Cutting planes from counting electrons and coupling spins: one C–N π bond and two N–H σ bonds of diaminocarbene with the three bonds at N3 each 32° out of plane

Diaminocarbene (CH₄N₂, SMILES N[C]N, with its heavy atoms numbered from the left), with the three bonds at N3 each 32° out of plane. Bond lengths in Å: N1–C 1.33; N1–H4, N3–H6 1.02. We keep 6 electrons in 6 localized RHF/6-31G* orbitals, and freeze the other 18. Filled in the mean field: 1 = σ(N1–H4), 2 = σ(N3–H6), 3 = π(N1–C). Empty: 4 = π*(N1–C), 5 = σ*(N3–H6), 6 = σ*(N1–H4).

H = Σ h_pq E_pq + ½ Σ (pq|rs)(E_pq E_rs − δ_qr E_ps), where E_pq = a_p†a_q + b_p†b_q, and a and b annihilate up and down electrons. Our bounds are for this finite model, defined by these rounded integrals, with h_pq = h_qp, (pq|rs) = (qp|rs) = (rs|pq) and all others zero. Repulsion integrals under 5 were replaced by their mean field. All energies are in millihartree.
h11 = −3085, h22 = −2506, h33 = −2544, h44 = −1749, h55 = −1555, h66 = −2015, h12 = −19, h13 = −13, h15 = −20, h16 = −290, h23 = −8, h24 = −4, h25 = −12, h26 = 17, h34 = −230, h35 = −9, h45 = 44, h46 = 1, h56 = −11
(11|11) = 763, (11|22) = 247, (11|33) = 517, (11|44) = 329, (11|55) = 242, (11|66) = 678, (22|22) = 735, (22|33) = 248, (22|44) = 325, (22|55) = 664, (22|66) = 239, (33|33) = 585, (33|44) = 409, (33|55) = 242, (33|66) = 480, (44|44) = 548, (44|55) = 312, (44|66) = 316, (55|55) = 655, (55|66) = 236, (66|66) = 664
(13|13) = 40, (14|14) = 10, (16|16) = 169, (24|24) = 10, (25|25) = 171, (34|34) = 79, (36|36) = 20, (45|45) = 6, (46|46) = 7
(11|15) = 22, (11|16) = 55, (11|24) = −6, (11|25) = −10, (11|26) = −11, (11|34) = 107, (11|35) = 7, (11|56) = −5, (22|12) = −5, (22|13) = 5, (22|15) = −12, (22|16) = 5, (22|23) = −14, (22|24) = 42, (22|25) = 32, (22|26) = 17, (22|34) = −29, (22|35) = −7, (22|56) = −5, (33|15) = 8, (33|16) = 124, (33|24) = −13, (33|26) = −6, (33|34) = 92, (33|35) = 9, (44|16) = 62, (44|23) = 8, (44|24) = −21, (44|25) = 40, (44|34) = −54, (44|56) = 5, (55|13) = 6, (55|15) = −11, (55|23) = −11, (55|24) = 37, (55|25) = 8, (55|26) = 15, (55|34) = −26, (55|35) = −7, (55|56) = −6, (66|15) = 19, (66|16) = 16, (66|24) = −6, (66|25) = −10, (66|26) = −10, (66|34) = 95, (66|35) = 7, (66|56) = −6
(12|25) = −5, (13|14) = 19, (13|36) = 23, (13|46) = 13, (14|36) = 12, (14|46) = 7, (15|34) = 5, (16|25) = 5, (16|34) = 40, (16|56) = 9, (25|34) = −12, (25|35) = −5, (25|45) = 19, (25|56) = 6, (36|46) = 10

How far can a lower bound on the energy E of the lowest singlet be raised by linear inequalities that can be derived by hand, with no new matrix conditions? The variational 2-RDM (two-electron reduced density matrix) lower bound, or bootstrap, is a semidefinite program. Its unknowns are the one- and two-body moments (expectation values), and it minimizes ⟨H⟩ under conditions that the true state meets. The moments that it finds, the minimizer, need not be those of any state. They can be taken real, and averaged over spin rotations. We start with the sum rules ⟨N⟩ = 6, ⟨E_pq N⟩ = 6⟨E_pq⟩ and ⟨S²⟩ = 0, and with ⟨O†O⟩ ≥ 0 for every O that removes two electrons (the P condition), adds two (Q) or moves one (G). At each step we try several further conditions, and keep the cheapest that gains at least two thirds as much as the best.

For orbital 1, say, α1 = a1†a1, β1 = b1†b1, α1′ = 1 − α1, n1 = E11, m1 = 2 − n1, S1 is its spin, and z1, s1 and d1 project on zero, single and double occupation. A configuration lists the number of electrons in each orbital. The upper bound comes from a trial state, here the lowest singlet eigenvector, at −10259.644. Its main configurations, with their weights rounded down, are 222000 97.4%, 202020 0.88%, 022002 0.73%, 220200 0.52%, 121101 0.18%, 221100 0.11%. Numbers are computed in floating point unless they are called proved. Proved bounds are rounded outwards. Unproved energies and gains can be off by 1 in their last digit, as we round them so that they add up. Working uses the printed numbers, an expectation value given without working uses the unrounded moments, and a 0 may be a small number rounded.

Step 1. P, Q and G give −10261.204, which leaves a gap of 1.560. We show a few of the moments, rounded, in units of 10⁻⁴. We mostly pick ones that differ a lot from the trial state's, or that a test below depends on.
moment | meaning | trial state | minimizer
d6 | σ*(N1–H4) doubly occupied | 76 | 82
m1n6 | holes in σ(N1–H4) times electrons in σ*(N1–H4) | 318 | 337
m2m3 | holes in σ(N3–H6) times holes in π(N1–C) | 6 | 149
m2n4 | holes in σ(N3–H6) times electrons in π*(N1–C) | 7 | 138
n4n6 | electrons in π*(N1–C) times electrons in σ*(N1–H4) | 22 | 95
S3·S6 | spin correlation of π(N1–C) and σ*(N1–H4) | 5 | 9
E43² | a pair from π(N1–C) to π*(N1–C) | −1461 | −1618
Against the trial state, the minimizer changes the terms of H that move no electrons by +2.04. Among the others, it saves most on moving a pair from π(N1–C) to π*(N1–C) (−1.24), then a pair from σ(N1–H4) to σ*(N1–H4) (−0.74).
With K = n4 + n5 + n6 electrons excited, ⟨K(K − 1)⟩/⟨K⟩ would be 1 for double excitations alone. It is 1.01 in the trial state and 1.86 in the minimizer, whose excitations come in larger bunches.

To find the numbered tests, we scan thousands of simple inequalities at the minimizer, and pick a few that it breaks, favouring short ones with a large estimated gain. For contrast, we sometimes add one that it meets.

(1) X = α1′ + β1′ + α4 − α6 − β6 takes integer values, so X(X − 1) ≥ 0.
⟨½X(X − 1)⟩ = ⟨α6 + β6 + α1′β1′ + α1′α4 + β1′α4 − α1′α6 − β1′α6 − α1′β6 − β1′β6 − α4α6 − α4β6 + α6β6⟩ = 89 + 89 + 81 + 12 + 17 − 87 − 81 − 81 − 87 − 21 − 27 + 82 = −14, which is impossible. The trial state gives 4.3. Mixing in 14/18.3 ≈ 77% of the trial state would repair it, so alone it can close at most that much of the gap.

(2) An orbital that is empty or doubly occupied acts as a spin ½ (Anderson's pseudospin), which adding a pair flips. W = ¼[(n2 − 1)(n3 − 1) + (E23² + E32²)] is a product of the pseudospins of σ(N3–H6) and π(N1–C). It is ¼ or −¾ if neither is singly occupied, and otherwise 0. So W ≤ ¼(1 − s3).
⟨¼(1 − s3) − W⟩ = ⟨¼ m2 + ½ z3 − ¼ m2m3 − ½ E32²⟩ = ¼(190) + ½(71) − ¼(149) − ½(22) ≈ 35, so it holds. The trial state gives 69.

(3) W = S1·S6 − S3·S6 vanishes unless σ*(N1–H4) has an unpaired electron. If only orbital 1 has one too, W ≥ −¾, and if only 3 has, W ≥ −¼. If both have, W is 0 in the quartet and ±½√3 in the doublets. So, rounding down, W ≥ −⅞ s6.
⟨⅞ s6 + S1·S6 − S3·S6⟩ = ⅞(13) + (−9) − 9 ≈ −6.6, which is impossible. The trial state gives 2. So alone it can close at most 6.6/8.6 ≈ 77% of the gap.

(4) The spin of σ*(N1–H4) can't pair fully with σ(N1–H4) and π*(N1–C) at once. They have spin j ≤ 1, and its product with a spin ½ is at least −(j + 1)/2. So S6·(S1 + S4) ≥ −s6.
⟨s6 + S1·S6 + S4·S6⟩ = 13 + (−9) + (−9) = −5, which is impossible. The trial state gives 0.3.

A condition's cost is its number of Lagrange multipliers: one for an equation or inequality, and r(r + 1)/2 for each spin block with r rows, which makes 2034 for P, Q and G. Its gain is the rise in the bound when we add it and solve again.
condition | cost | gain
(1) alone | 1 | 0.232
(3) alone | 1 | 0.047
(4) alone | 1 | 0.043
(2) for every choice of orbitals | 30 | 0.000
(1) for every choice of orbitals | 60 | 0.255
(4) for every choice of orbitals | 60 | 0.049
(3) for every choice of orbitals | 120 | 0.064
We keep (1) alone, and the gap falls to 1.328.

Step 2. The unit is now 10⁻⁵.
moment | meaning | trial state | minimizer
d6 | σ*(N1–H4) doubly occupied | 759 | 830
m2m3 | holes in σ(N3–H6) times holes in π(N1–C) | 58 | 1621
m2n4 | holes in σ(N3–H6) times electrons in π*(N1–C) | 65 | 1516
m3n6 | holes in π(N1–C) times electrons in σ*(N1–H4) | 265 | 722
E43² | a pair from π(N1–C) to π*(N1–C) | −14606 | −15666
⟨K(K − 1)⟩/⟨K⟩ is 2.11, against 1.01 in the trial state.

(5) X = α1′ + β1′ + α3′ − α6 − β6 takes integer values, so X(X − 1) ≥ 0.
⟨½X(X − 1)⟩ = ⟨α6 + β6 + α1′β1′ + α1′α3′ + β1′α3′ − α1′α6 − β1′α6 − α1′β6 − β1′β6 − α3′α6 − α3′β6 + α6β6⟩ = 896 + 896 + 796 + 105 + 149 − 869 − 806 − 806 − 869 − 157 − 204 + 830 = −39, which is impossible. The trial state gives 15.9. So alone it can close at most 39/54.9 ≈ 71% of the gap.

(6) The spin of π(N1–C) can couple to σ*(N1–H4) only while that holds one electron, and S3·S6 is −¾ in a singlet and ¼ in a triplet. So S3·S6 ≤ ¼ s6.
⟨¼ s6 − S3·S6⟩ = ¼(132) − 70 = −37, which is impossible. The trial state gives 2.2.

condition | cost | gain
(5) alone | 1 | 0.065
(6) alone | 1 | 0.023
(6) for every choice of orbitals | 30 | 0.027
(5) for every choice of orbitals | 60 | 0.067
(4) for every choice of orbitals | 60 | 0.022
(3) for every choice of orbitals | 120 | 0.033
We keep (5) alone, and the gap falls to 1.263.

Step 3.
moment | meaning | trial state | minimizer
d6 | σ*(N1–H4) doubly occupied | 759 | 816
z1 | σ(N1–H4) empty | 748 | 800
m2m3 | holes in σ(N3–H6) times holes in π(N1–C) | 58 | 1640
m3n5 | holes in π(N1–C) times electrons in σ*(N3–H6) | 69 | 1621
E43² | a pair from π(N1–C) to π*(N1–C) | −14606 | −15646
⟨K(K − 1)⟩/⟨K⟩ is 2.08, against 1.01 in the trial state.

(7) W = 2 S1·S6 + S4·S6 vanishes unless σ*(N1–H4) has an unpaired electron. If only orbital 1 has one too, W ≥ −3/2, and if only 4 has, W ≥ −¾. If both have, W is ¾ in the quartet and −¾ ± ½√3 in the doublets. So, rounding down, W ≥ −(13/8) s6.
⟨(13/8) s6 + 2 S1·S6 + S4·S6⟩ = (13/8)(134) + 2(−96) + (−77) ≈ −51, which is impossible. The trial state gives 20.6. So alone it can close at most 51/71.6 ≈ 71% of the gap.

(8) The spin of π*(N1–C) can couple to σ(N1–H4) only while that holds one electron. So S1·S4 ≤ ¼ s1.
⟨¼ s1 − S1·S4⟩ = ¼(146) − 60 = −23.5, which is impossible. The trial state gives 3.1.

(9) Let T = S2 + S4 + S6, the spin of σ(N3–H6), π*(N1–C) and σ*(N1–H4), and X = s4 − s2 − s6. If just 4 is singly occupied, X = 1 and a spin is left over, so T² ≥ ¾. Otherwise X ≤ 0. So T² ≥ ¾X.
⟨T² − ¾X⟩ = ⟨(3/2) s2 + (3/2) s6 + 2 S2·S4 + 2 S2·S6 + 2 S4·S6⟩ = (3/2)(25) + (3/2)(134) + 2(−18) + 2(−4) + 2(−77) = 40.5, so it holds. The trial state gives 166.

condition | cost | gain
(7) alone | 1 | 0.021
(8) alone | 1 | 0.005
(8) for every choice of orbitals | 30 | 0.026
(6) for every choice of orbitals | 30 | 0.026
(9) for every choice of orbitals | 60 | 0.000
(7) for every choice of orbitals | 120 | 0.029
(3) for every choice of orbitals | 120 | 0.035
We keep (8) for every choice of orbitals, and the gap falls to 1.237.

One more scan finds no promising inequality that differs much from the earlier tests, so we stop.

Erdahl's T1 condition is ⟨O†O + OO†⟩ ≥ 0 for any sum O of products of three annihilators. The three-body terms cancel. T2 is like T1, but for products of a creator followed by two annihilators. T2′ extends T2 by letting each of its two squares add its own single annihilators, on any of the same orbitals, to O.
These three additions cost 32, and close 21% of the gap. Leaving out each addition in turn would lose 0.000, 0.064 and 0.026. So (1) could now be dropped. For comparison, P, Q and G would leave 0.183 with all of T1 at a cost of 2695, or 0.015 with all of T2′ at a cost of 30201. On top of all of T2′, our inequalities would add next to nothing.

For the conditions that we kept, the Lagrange multipliers write H as a constant plus terms with nonnegative expectation values (a sum-of-squares certificate, too long to print). Rounding them and the trial state, checking in exact arithmetic and rounding the result outwards proves −10260.881 ≤ E ≤ −10259.644.
Evaluating the certificate in the trial state shows where the remaining gap is, rounded so as to add up: 0.136 in P, 0.203 in Q, 0.835 in G, 0.057 in (5) and 0.006 in (8) for every choice of orbitals. The other condition has under 0.001.